A band-filling lower bound for the Hubbard model on the anisotropic triangular lattice at n = 1

Spin-½ electrons move on an infinite two-dimensional lattice. The bond vectors, in the lattice basis, are of two types:
  α (sides): (1,0), (0,1), with t = 1
  β (one diagonal): (1,1), with t = 0.7
Each site has six bonds.

  H = −Σ_bonds t T_ij + Σ_sites U d_i,

with T_ij = Σ_σ (c†_iσ c_jσ + h.c.), n_i = n_i↑ + n_i↓ and d_i = n_i↑ n_i↓. Here U = 2. There is n = 1 electron per site, and e is the ground-state energy per site. How well does Pauli's principle for the Hubbard operators bound e?

Bounds are rounded outwards (lower ones down, upper ones up). Gaps and percentages come from the printed numbers.

All sites are equivalent, so a ground state averaged over lattice symmetries and spin rotations has ⟨n_iσ⟩ = 1/2. Split c_σ into ξ_σ = c_σ(1 − n_−σ) and η_σ = c_σ n_−σ. Their mean anticommutators are 1/2 and 1/2, with no cross term. On a site Σ_σ η†η = 2d and ξ†η = 0, so for any μ and λ, H − μN is a quadratic form in (ξ, η). Each level ε of the hopping matrix gives it the block [[ε − μ, ε − λ], [ε − λ, ε − μ + 1]]. Since 0 ≤ A†A ≤ {A, A†} for any sum A of these operators, the matching block of occupations lies between 0 and diag(1/2, 1/2). Its least energy f is the sum of the negative eigenvalues of that diagonal matrix times the form's block. They solve E² − τE + D = 0, with τ the product's trace and D its determinant. With both spins,
  e ≥ μ + 2 avg f(ε),
where avg is the mean over the levels.

The band is ε = −2 cos k₁ − 2 cos k₂ − 1.4 cos(k₁ + k₂). Let w sum the products of t over the walks of j steps from the origin to each site. By j:
    1: 1 on (−1,0), (0,−1), (0,1), (1,0); 0.7 on (−1,−1), (1,1). Σw² = 4.98.
    2: 4.98 on (0,0); 2 on (−1,−1), (−1,1), (1,−1), (1,1); 1.4 on (−2,−1), (−1,−2), (−1,0), (0,−1), (0,1), (1,0), (1,2), (2,1); 1 on (−2,0), (0,−2), (0,2), (2,0); 0.49 on (−2,−2), (2,2). Σw² = 60.9606.
    3: 11.94 on 4 sites; 9.429 on (−1,−1), (1,1); 8.4 on (0,0); 4.47 on 4 sites; 4.2 on 8 sites; 3 on 4 sites; 2.1 on 4 sites; 1.47 on 4 sites; 1 on 4 sites; 0.343 on (−3,−3), (3,3). Σw² ≈ 1106.2.
    4: 60.9606 on (0,0); 41.64 on (−1,−1), (1,1); 37.716 on 4 sites; 35.76 on (−1,1), (1,−1); 29.316 on 4 sites; 24.82 on 4 sites; 18.7204 on (−2,−2), (2,2); 11.2 on 4 sites; 9.88 on 4 sites; 9.772 on 4 sites; 8.4 on 4 sites; 6 on (−2,2), (2,−2); 5.88 on (−3,−3), (3,3); 4 on 4 sites; 2.94 on 4 sites; 2.8 on 4 sites; 1.372 on 4 sites; 1 on 4 sites; 0.2401 on (−4,−4), (4,4). Σw² ≈ 23873.
The moment M_j = avg ε^j is (−1)^j w at the start, and M_2j = Σw². These and longer walks give M_1 = 0, M_2 = 4.98, M_3 = −8.4, M_4 = 60.9606, M_5 = −209.16, M_6 ≈ 1106.2, M_7 ≈ −4809.9 and M_8 ≈ 23873. Numbers marked ≈ are rounded from exact fractions, which the later steps use.

A site's |t| add up to 5.4, so x = ε/5.4 lies in [−1, 1], and any polynomial p(x) ≤ f there gives a bound. It suffices that p ≤ 0, p ≤ τ and p² − τp + D ≥ 0, which exact root isolation confirms. The mean of x^j is M_j/5.4^j, shown rounded where it is long.
  μ = 0.5, λ = 0: τ = ε, D = −0.0625, p = −3.186x² + 2.7x − 0.6, and 0.5 + 2(−0.6 − 3.186 × 83/486) gives e ≥ −1.7883.
  μ = 1.4, λ = 0.9: τ = ε − 0.9, D = −0.0625, p = −1.86x⁴ − 4.136x³ − 3.133x² + 4.447x − 1.028, and 1.4 + 2(−1.028 − 3.133 × 83/486 − 4.136 × (−0.053346) − 1.86 × 0.071693) gives e ≥ −1.5516.
  μ = 1.3, λ = 0.8: τ = ε − 0.8, D = −0.0625, p = 1.875x⁶ + 3.619x⁵ − 0.341x⁴ − 4.87x³ − 3.718x² + 4.352x − 0.932, and 1.3 + 2(−0.932 − 3.718 × 83/486 − 4.87 × (−0.053346) − 0.341 × 0.071693 + 3.619 × (−0.045552) + 1.875 × 0.044614) gives e ≥ −1.5257.
For the last, with each entry rounded from its exact value:
ε | τ | D | roots | f | p
−5.4 | −6.200 | −0.063 | −6.210, 0.010 | −6.210 | −6.217
−4.05 | −4.850 | −0.063 | −4.863, 0.013 | −4.863 | −4.866
−2.7 | −3.500 | −0.063 | −3.518, 0.018 | −3.518 | −3.534
−1.35 | −2.150 | −0.063 | −2.179, 0.029 | −2.179 | −2.181
0 | −0.800 | −0.063 | −0.872, 0.072 | −0.872 | −0.932
1.35 | 0.550 | −0.063 | −0.097, 0.647 | −0.097 | −0.150
2.7 | 1.900 | −0.063 | −0.032, 1.932 | −0.032 | −0.173
4.05 | 3.250 | −0.063 | −0.019, 3.269 | −0.019 | −0.729
5.4 | 4.600 | −0.063 | −0.014, 4.614 | −0.014 | −0.015

Upper bounds come from trial states. Uncorrelated sites, filled at random so as to minimize just the on-site terms, have energy 0. A Hartree–Fock state with no appreciable local spins and about equal densities on all sites gives e ≤ −1.3034. Separate strips holding 5/6 of the bonds, in matrix-product states of bond dimension 50, give e ≤ −1.0773. A gap is the distance from a lower bound to −1.3034, relative to the energy 1.3034 gained over the uncorrelated sites.

Higher degrees use longer walks:
highest degree allowed | μ | λ | lower bound | gap | seconds
2 | 0.5 | 0 | −1.7883 | 37% | 0.3
4 | 1.4 | 0.9 | −1.5516 | 19% | 0.4
6 | 1.3 | 0.8 | −1.5257 | 17% | 0.4
8 | 1.06 | 0.57 | −1.4542 | 12% | 0.5
12 | 1.08 | 0.6 | −1.4411 | 11% | 0.9
16 | 1.1 | 0.62 | −1.4308 | 9.8% | 0.8
24 | 1.1 | 0.61 | −1.4275 | 9.5% | 2

Bounding the two parts of H separately gives −1.8171 for the free band (at degree 24) and 0 for the on-site term, a gap of 39%. The table's last row closes 76% of that. With λ = μ, so that no multiple of ξ†η = 0 is added to H − μ Σ c†c, degree 24 gives −1.6066 in place of −1.4275.

Anderson's bound instead spreads one cell of H − μN over equivalent terms of an operator h on the sites 00 01 02 10 11 12, numbered from 1, and takes its lowest level over all particle numbers. Sites are named by position, so 10 is the site at (1,0). The best weights, at μ = 2.08, round to
  h = −0.65(T_12 + T_56)/2 − 0.4(T_14 + T_36)/2 − 0.46(T_23 + T_45)/2 − 0.49 T_25 − 0.7(T_15 + T_26)/2 + 0.73(d_1 + d_6)/2 + 1.31(d_2 + d_5)/2 − 0.04(d_3 + d_4)/2 − 0.68(n_1 + n_6)/2 − 1.3(n_2 + n_5)/2 − 0.1(n_3 + n_4)/2.
With 0, 1, 2, … electrons the lowest levels are about 0.00, −1.58, −3.01, −3.46, −3.87, −3.916, −3.915, −3.913, −3.905, −3.57, −3.23, −2.74, −2.16. The proved minimum gives e ≥ −3.9157 + 2.08 = −1.8357. A separate certificate, not shown, has less rounded coefficients, and its own minimum over all particle numbers gives −1.8340.
Below, n varies, and new upper bounds are from mean-field states.
n | separate parts | degree 24 | cluster | upper bound
1/4 | −1.0727 | −1.0551 | −1.3259 | −1.0366
1/2 | −1.6625 | −1.5759 | −2.1128 | −1.5287
3/4 | −1.8791 | −1.6684 | −2.2018 | −1.5862
1 | −1.8171 | −1.4275 | −1.8340 | −1.3034
The cluster never beats the degree-24 bound here.

Result: −1.4275 ≤ e ≤ −1.3034, a gap of 9.5%. The lower bound comes from band filling at degree 24, by a separate certificate that is not shown.